Temple's bound with a proved gap for an 11-site piece of the triangular lattice in the Hubbard model

The sites, with one orbital each, lie on a triangular grid:

   1   2
     3   4
   5   6   7   8
 9  10      11

The 18 nearest-neighbour bonds are 1–2–3–4, 5–6–7–8, 9–10, 1–3, 2–4, 3–5, 3–6, 4–6, 4–7, 5–9, 5–10, 6–10, 7–11 and 8–11. The Hamiltonian is H = −t Σ hᵢⱼ + U Σ nᵢ↑nᵢ↓, where hᵢⱼ = Σσ (c†ᵢσ cⱼσ + h.c.) hops along a bond. Here t = 1 and U = 2, so energies are in units of t.

With six electrons and total spin 0, this finite lattice model has 9,075 multiplets, with energies E₀ ≤ E₁ ≤ …. We bound E₀ from both sides, using only products of the Hamiltonian with vectors.

Bounds are rounded outwards: lower ones (including Temple's ρ) down, and upper ones (the mean energies) up. Differences and percentages come from the printed numbers.

Temple's inequality says that a state with mean energy m and variance σ² gives E₀ ≥ m − σ²/(ρ − m), provided that m < ρ ≤ E₁. It follows from ⟨(H − E₀)(H − ρ)⟩ ≥ 0. A Ritz value for E₁ is an upper bound, so it can't serve as ρ. But the repulsion is positive, so no level Eⱼ falls as U grows, and at U = 0 all are known. The one-electron levels are −3.7529, −2.1308, −1.9814, −0.6238, 0.2457, 0.6497, 1 (twice), 1.5674, 1.9235 and 2.1027. Listing their occupations from the lowest up, the free singlets begin:

level | occupations | energy
E₀ | 222 | −15.7302
E₁ | 2211 | −14.3726
E₂ | 2121 | −14.2232
E₃ | 22101 | −13.5031
E₄ | 21201 | −13.3537
E₅ | 221001 | −13.0991

The free E₁ gives ρ = −14.373, but at U = 2 the best trial state has m = −14.335253, which is above it. So start from E₃ ≥ −13.504 and raise U in steps, with the start and the steps planned from the numerical low spectrum up to the final U. Eⱼ ≥ x means that at most j levels lie below x, so finding i of them in a window under x leaves at most j − i below the window, there and at all larger U. Residuals verify each value to 10⁻⁴ (0.2 s in all, without the planning).

U | known | eigenvalues found below that | conclusion
0.9 | E₃ ≥ −13.504 | −13.5215 | E₂ ≥ −13.522
1.05 | E₂ ≥ −13.522 | −13.5268 | E₁ ≥ −13.527

So ρ = −13.527 is valid at U = 2, whereas such a chain from E₂ is estimated to end near −14.24. The trial states are Lanczos vectors grown from the free ground singlet, which has Σ⟨nᵢ↑nᵢ↓⟩ = 0.0380 + 0.0844 + 0.0967 + 0.0525 + 0.0975 + 0.0582 + 0.1404 + 2×0.0686 + 0.0481 + 0.0918 = 0.8448, and so m ≈ −15.7302 + 2×0.8448. The tridiagonal matrix begins with −14.04, −5.99, −2.48, −1.74, −0.05 on its diagonal and 1.50, 2.63, 5.14, 5.79 beside it. Lehmann's bound is Temple's for the vector of the same Krylov space that makes it highest. Widths are shares of the 0.295 that m gains in all.

Lanczos steps | m ≥ E₀ | σ² | ρ − m | Temple | width | Lehmann | width
0 | −14.040 | 2.235 | 0.513 | −18.4 | 1478% | −18.4 | 1478%
1 | −14.308 | 0.216 | 0.781 | −14.59 | 96% | −14.57 | 89%
2 | −14.328 | 0.0466 | 0.801 | −14.387 | 20% | −14.375 | 16%
3 | −14.333 | 0.0150 | 0.806 | −14.352 | 6.4% | −14.346 | 4.4%
4 | −14.3344 | 0.00703 | 0.8074 | −14.3432 | 3.0% | −14.3394 | 1.7%
6 | −14.335187 | 0.000540 | 0.808187 | −14.33586 | 0.23% | −14.33564 | 0.15%
8 | −14.335246 | 0.000058 | 0.808246 | −14.335318 | 0.024% | −14.335292 | 0.016%
10 | −14.335253 | 0.0000078 | 0.808253 | −14.335263 | 0.0034% | −14.335259 | 0.0020%

Taking E₀ ≈ −14.335253, after one step the upper bound is off by 0.027 and Temple's by 0.25. The inequality allows the admixed states to sit at ρ, 0.808 above E₀, while their typical excitation energy σ²/(m − E₀) is 0.216/0.027 ≈ 8.0. The numerical E₁ ≈ −12.910 in place of ρ would narrow Temple's last bracket by a factor of 1.76. Temple's last bound is −14.335263, and Lehmann's best gives −14.335259 ≤ E₀ ≤ −14.335253. This singlet is nondegenerate, with the next at least 0.808253 higher.